Can the atom π⁺π⁻ bind an electron?

With rounded mass ratios and Coulomb forces alone, (π⁺, π⁻, e⁻) has masses 273, 273 and 1 and charges 1, −1 and −1. In the 3D continuum (ħ = 1),
H = p₁²/546 + p₂²/546 + p₃²/2 − 1/r₁₂ − 1/r₁₃ + 1/r₂₃.
E is the bottom of the spectrum at zero total momentum, with no exchange symmetry imposed.

Bounds within the proof are rounded outwards (lower ones down, upper ones up), with their coefficients rounded in the safe direction. The percentage comes from the printed numbers.

1. Splitting off the atom. The atom's reduced mass is at least 136, so its ground state φ lies at least 51 below its other states. Particle 3, at R from the atom's centre of mass, has a reduced mass M < 1 and feels W = 1/r₂₃ − 1/r₁₃. Write ψ = φ·f(R) + χ, with χ orthogonal to φ at each R. The energy above the atom is then χ's part, f's part and their cross term. Without the repulsion, particle 3's kinetic energy and attraction are at least the hydrogenic −M/2. So χ's part is at least 50.5‖χ‖².

2. The static potential. In φ, particles 1 and 2 form clouds e^(−546r) and e^(−546r) about the centre of mass, so W averages to zero.

3. The coupling. With t = r/R, R²/|R − r|² averages over directions to Σ t^(2ℓ)/(2ℓ + 1) for t < 1, and to Σ t^(−2ℓ−2)/(2ℓ + 1) for t > 1. The ℓ = 0 term is at most 1, and the rest integrate over ln r to Σ 1/(2ℓ(ℓ + 1)) = 1/2. A cloud e^(−2x) has the weight 4x³e^(−2x) ≤ 13.5e^(−3) < 0.68 per unit of ln r. So each term of W has a mean square below (1 + 0.68/2)/R², and, as their signs differ, ⟨W²⟩ < 2.68/R². Using up χ's margin, 2|⟨χ|W|φf⟩| ≤ 50.5‖χ‖² + 0.0531∫f²/R², since 2.68/50.5 ≤ 0.0531.

4. Hardy's inequality. The kinetic energy of f is at least ∫f²/(8R²), and 0.0531 < 1/8. So no state lies below the atom, while spreading f out approaches it.

Result: E is exactly the atom's energy, −273·273/(2·546) = −68.25, so nothing binds. The proof uses 42.5% of Hardy's term. It would still work for a third particle of mass 2.3, as 2.68/(51 − 2.3/2) ≤ 1/(8·2.3).